Weighted clusters for a compass-type model on a four-coordinated cubic net, K = (−1, −0.6)

Spins 1/2 with Pauli matrices σ = (X, Y, Z) sit on an infinite four-coordinated cubic net. Its 3D cell has twelve sites (A1 to A12), and A6(0,1,1) is A6 shifted by (0,1,1) cells. Each cell's 24 bonds form two symmetry classes:
class 1, K₁ = −1: x-bonds A1–A9, A1–A11, A2–A4, A2–A10, A3–A7, A3–A12, A4–A10, A5–A6(0,1,1), A5–A8(0,1,1), A6–A8, A7–A12, A9–A11 (making triangles)
class 2, K₂ = −0.6: y-bonds A1–A2, A1–A3, A2–A5, A3–A5, A4–A6, A4–A7(0,−1,0), A6–A9(0,0,−1), A7–A9(0,1,−1), A8–A11(−1,−1,−1), A8–A12(−1,−1,0), A10–A11(−1,0,−1), A10–A12(−1,0,0) (making squares)
H = Σ K σᵞᵢσᵞⱼ counts each bond once. Here γ is the bond's own axis. Bound the ground-state energy per site, e.

Bounds are rounded outwards (lower ones down, upper ones up). Gaps and percentages come from the printed numbers.

Let k₁, k₂ be the means of ⟨σᵞσᵞ⟩ over each class. Then e = −k₁ − 0.6 k₂. A site's half of its bonds splits by axis into anticommuting sums, with norms (1, 0.6) at A1. Their squares add, so e ≥ −√(1² + 0.6²) ≥ −1.1662.

Any state bounds e from above. These repeat a unit along the given cell vectors, perhaps with commuting or disjoint gates on top, so that interval arithmetic can evaluate them on the infinite lattice.
optimized unit | repeated by | e ≤
twelve unentangled spins | (1,0,0) (0,1,0) (0,0,1) | −1 + 10⁻⁶
twelve spins with 24 commuting gates exp(−iθSᶻSᶻ), one a bond, in local axes | (1,0,0) (0,1,0) (0,0,1) | −1.0444
one 12-site cluster | (1,0,0) (0,1,0) (0,0,1) | −1.0154
two 12-site clusters joined by six 4-site gates | (1,1,0) (1,0,1) (0,1,1) | −1.0471

For Anderson's cluster bound, spread one cell's total couplings, −12 for k₁ and −7.2 for k₂, over the matching terms in a cluster, to make an operator W. Averaged over its symmetry copies, ⟨W⟩ = 12e in the ground state, so e ≥ λ/12 for its lowest eigenvalue λ. The weights can be tuned, and other terms added with weights that cancel over equivalent places, since neither changes that average. These are five of 38 clusters tried with tuned weights, each the best trade-off of bound and simplicity in its size range, except III, picked as a weaker contrast:
I, a class-2 bond with four of its six neighbours: A1, A2, A3, A5, A4, A9
II, a class-2 bond with its six neighbours: A1, A2, A4, A9, A10, A11, A3, A5
III, an octagon: A1, A2, A4, A7(0,−1,0), A3(0,−1,0), A5(0,−1,0), A6(0,0,1), A9
IV, a class-2 bond with its six neighbours and two further sites: A1, A2, A4, A9, A10, A11, A3, A5, A12(−1,0,0), A8(1,1,1)
V, a class-2 bond with its six neighbours and four further sites: A1, A2, A4, A9, A10, A11, A3, A5, A6(0,0,1), A7(0,−1,0), A12(−1,0,0), A8(1,1,1)

The table has certified lower bounds on e, with the number of free weights in brackets. The gap is from a row's best bound to the best trial state's energy, relative to that energy's magnitude, 1.0471.
cluster | sites | bonds by class | equal weights | tuned weights | added pair terms | added four-site terms | gap | seconds
I | 6 | 2+4 | −1.2186 | −1.1007 (2) | −1.1007 (6) | −1.1007 (12) | 5.1% | 0.2
II | 8 | 6+4 | −1.2581 | −1.0651 (4) | −1.0651 (21) | not run | 1.7% | 0.3
III | 8 | 4+4 | −1.1007 | none free | none free | none free | 5.1% | 0.2
IV | 10 | 6+6 | −1.1773 | −1.0620 (5) | −1.0620 (30) | not run | 1.4% | 0.8
V | 12 | 6+8 | −1.1480 | −1.0618 (6) | −1.0618 (51) | not run | 1.4% | 7
On V, tuned weights close 85% of the gap from −1.1480 and added pair terms none.

Number the sites of IV from 1 to 10. Each row's terms share its weight evenly.
for | terms | equal weight | mean in a ground state of that W | tuned weight
k₁ | 1–4, 2–3 | −4 | 0.914 | −8.3
k₁ | 1–6, 2–5 | −4 | 0.876 | −9.29
k₁ | 3–5, 4–6 | −4 | 0.950 | 5.59
k₂ | 1–2 | −1.2 | 0.256 | −3.67
k₂ | 1–7, 2–8 | −2.4 | 0.384 | −3.31
k₂ | 5–9, 6–10 | −2.4 | 0.307 | −0.36
k₂ | 7–8 | −1.2 | 1.000 | 0.14
Equal weights let k₂ be 0.256 on 1–2 but 1.000 on the equivalent 7–8. Tuning gives these two terms the weights −3.7 and 0.14, and both means become 0.251 in a mixture of the tuned W's lowest states. With these rounded weights, interval Cholesky factorization proves W ≥ −12.7430, so e ≥ −1.0620.

The best lower bound is the table's entry for V with tuned weights, whose certificate isn't printed. So −1.0618 ≤ e ≤ −1.0471, which is 0.0471 to 0.0618 below the unentangled state's −1. Diagonalizing 12 sites with periods (1,0,0) (0,1,0) (0,0,1) gives an uncertified −1.0539.
uncertified mean | optimum of cluster V | best trial state | difference × coefficient in e
k₁ | 0.9116 | 0.9483 | −0.0367
k₂ | 0.2502 | 0.1647 | 0.0513
The last column adds up to 0.0146, which differs from cluster V's gap of 0.0147 owing to rounding.

Retuning cluster IV, without added terms, at other values of K₂ gives these bounds, beside its uncertified means:
K₂ | e ≥ | k₁ | k₂
−1.2 | −1.3700 | 0.46 | 0.76
−1 | −1.2316 | 0.62 | 0.61
−0.8 | −1.1282 | 0.79 | 0.42
−0.4 | −1.0242 | 0.97 | 0.13
−0.2 | −1.0055 | 0.99 | 0.06
0.2 | −1.0055 | 0.99 | −0.06
Used as a trial state at another K₂, the original ground state has energy e + (k₂)(K₂ + 0.6), which can't be below that row's bound. Since e ≤ −1.0471, K₂ = −0.4 gives k₂ ≥ (−1.0242 + 1.0471)/0.2 ≥ 0.114 and K₂ = −0.8 gives k₂ ≤ (−1.1282 + 1.0471)/(−0.2) ≤ 0.406.